Is there a complete gap above band 2 of a hexagonal lattice with plane group p31m?

An atom in the infinite continuum has H = −∇² + V with

V = [cos x + cos y + cos(x − y)] − 0.2 [sin(3x − 2y) + sin(3x − y) − sin(2x − 3y) − sin(2x + y) − sin(x − 3y) − sin(x + 2y)].

The coordinates are the phases bᵢ·r of the cell's reciprocal basis, so ∇² = ∂x² + ∂x∂y + ∂y², with energies in units of ħ²b₁²/2m. Reciprocal vectors G = (h, j) have integer entries, and |G|² = h² + hj + j². Bound Δ = min E₃(k) − max E₂(k), over the whole Brillouin zone of the primitive cell.

Bounds are rounded outwards (lower ones down, upper ones up), and squared distances are rounded up. Percentages and bounds on Δ come from the printed numbers, unless marked “before rounding” or “by slope”.

Term by term V ≥ −(1×3 + 0.2×6) = −4.2, and subdividing the cell proves V ≥ v = −1.51. Treated as separate oscillators (uncertified), the wells give Δ ≈ 1.2.

well at (in units of π) | per primitive cell | V | curvatures κ | quanta √(2κ) | lowest level
(2/3, 4/3) | 2 | −1.50 | 0.750, 0.750 | 1.22, 1.22 | −0.28
(0.63, 0.63) | 3 | −0.01 | 0.361, 0.911 | 0.850, 1.35 | 1.09

Symmetry and time reversal leave 1/12 of the zone, a triangle with corners Γ = (0, 0), M = (1/2, 0) and K = (1/3, 1/3), where |k|² ≤ 1/3. Plane waves up to a cutoff give upper bounds. On the rest H(k) ≥ d(G) = (|G| − |k|max)² − 1.51. If every d exceeds 0.4, subtracting Σ V|G⟩⟨G|V/(d − 0.4) over them (Schur) gives a lower matrix, whose levels below 0.4 are lower bounds at every k. Where a coarse search puts the edges, the two matrices give:

G² up to | waves | least d | E₂ at Γ | E₃ at K
3 | 13 | (√4 − 0.577)² − 1.51 ≈ 0.5 | [−7.744, 0.001] | [−6.499, 0.306]
4 | 19 | (√7 − 0.577)² − 1.51 ≈ 2.8 | [−0.077, −0.061] | [0.205, 0.284]
13 | 55 | (√16 − 0.577)² − 1.51 ≈ 10.2 | [−0.067370, −0.067300] | [0.24961, 0.25044]
27 | 97 | (√28 − 0.577)² − 1.51 ≈ 20.7 | [−0.067347, −0.067345] | [0.249764, 0.249772]

With 97 waves, the symmetry points and corners show that Δ ≤ 0.25 + 0.068 = 0.318:

k | levels for V = 0 | lower bands, roughly | E₂ | E₃
Γ | 0, 1 (×6) | −0.65 | [−0.068, −0.067] | [0.326, 0.327]
M | 1/4 (×2), 3/4 (×2) | −0.53 | [−0.375, −0.374] | [0.281, 0.282]
K | 1/3 (×3) | −0.46 | [−0.459, −0.458] | [0.249, 0.250]

In between, use that H(k) − |k|² is affine in k. Cut the domain into six cells and freeze the two lowest states of each centre. Their top Ritz value is at least E₂ and convex in k, so the corners prove E₂ ≤ −0.049:

corners | top Ritz value there
Γ, (1/8, 0), (1/24, 1/24) | −0.049, −0.106, −0.084
(1/24, 1/24), (1/8, 0), (1/12, 1/12) | −0.081, −0.114, −0.130
(1/12, 1/12), (1/4, 0), (1/6, 1/6) | −0.124, −0.206, −0.247
(1/8, 0), (1/4, 0), (1/12, 1/12) | −0.115, −0.213, −0.122
(1/6, 1/6), M, K | −0.240, −0.329, −0.421
(1/4, 0), M, (1/6, 1/6) | −0.216, −0.363, −0.226

For E₃, cut the domain afresh, and in each cell add to the lower matrix a large multiple of the projector on the centre's two lowest states. That has rank two, so the least eigenvalue μ is still at most E₃. For any point c, μ − |k − c|² is concave in k, so its least value at the corners bounds the whole cell. With rounded entries this gives E₃ ≥ 0.227:

corners | μ there | c | squared distance to c | least difference
Γ, (1/4, 0), (1/6, 1/6) | 0.248, 0.293, 0.281 | (0.05, 0.05) | 0.008, 0.033, 0.041 | 0.240
(1/6, 1/6), (1/3, 1/12), (1/4, 1/4) | 0.286, 0.269, 0.256 | (0.27, 0.22) | 0.020, 0.015, 0.001 | 0.254
(1/4, 0), M, (1/6, 1/6) | 0.297, 0.275, 0.260 | (0.3, 0.1) | 0.018, 0.030, 0.014 | 0.245
(1/4, 1/4), (1/3, 1/12), K | 0.259, 0.259, 0.235 | (0.33, 0.26) | 0.008, 0.031, 0.006 | 0.228
(1/3, 1/12), (5/12, 1/6), K | 0.267, 0.261, 0.231 | (0.33, 0.28) | 0.039, 0.011, 0.004 | 0.227
(1/3, 1/12), M, (5/12, 1/6) | 0.281, 0.271, 0.254 | (0.42, 0.15) | 0.018, 0.017, 0.001 | 0.253

Conversely, E₂ ≥ −0.0673461 at Γ and E₃ ≤ 0.2497718 at K, so Δ ≤ 0.3171179. The slack is the distance to that, as a share of its size. Now bisect the worst cell repeatedly, each half keeping its parent's bound if that is better. Here the corner values and distances aren't rounded. For comparison, the last column uses only that √(E + 1.51) has slope at most 1 in k, with at least as many cells.

cells | max E₂ ≤ | min E₃ ≥ | Δ ≥ | slack | time | Δ ≥, by slope
1 + 1 | 0.095 | 0.110 | 0.015 | 95% | 16 ms | −1.102
6 + 6 | −0.049 | 0.228 | 0.277 | 13% | 0.1 s | −0.261
24 + 24 | −0.067345 | 0.249694 | 0.317039 | 0.025% | 0.5 s | 0.098
24 + 100 | −0.0673452 | 0.2497641 | 0.3171093 | 0.0027% | 1.7 s | 0.232

So 0.3171093 ≤ Δ ≤ 0.3171179, and the gap is complete. Before rounding, the cutoff's uncertainty in the two levels behind the upper bound makes up nearly all of this interval. Discarding the cells whose bounds rule them out puts the maximum within 0.0012 of Γ and the minimum within 0.0091 of K, up to symmetry, so the gap is indirect. The oscillator estimate is about 3.8 times the gap.

The same proof at other depths gives:

V scaled by | max E₂ | min E₃ | Δ
0.25 | [0.744, 0.745] | [0.497, 0.499] | [−0.248, −0.245]
0.5 | [0.480, 0.481] | [0.501, 0.502] | [0.020, 0.022]
0.75 | [0.209, 0.210] | [0.402, 0.403] | [0.192, 0.194]
1 | [−0.0673461, −0.0673452] | [0.2497641, 0.2497718] | [0.3171093, 0.3171179]

The gap opens between 0.25 and 0.5 times this depth.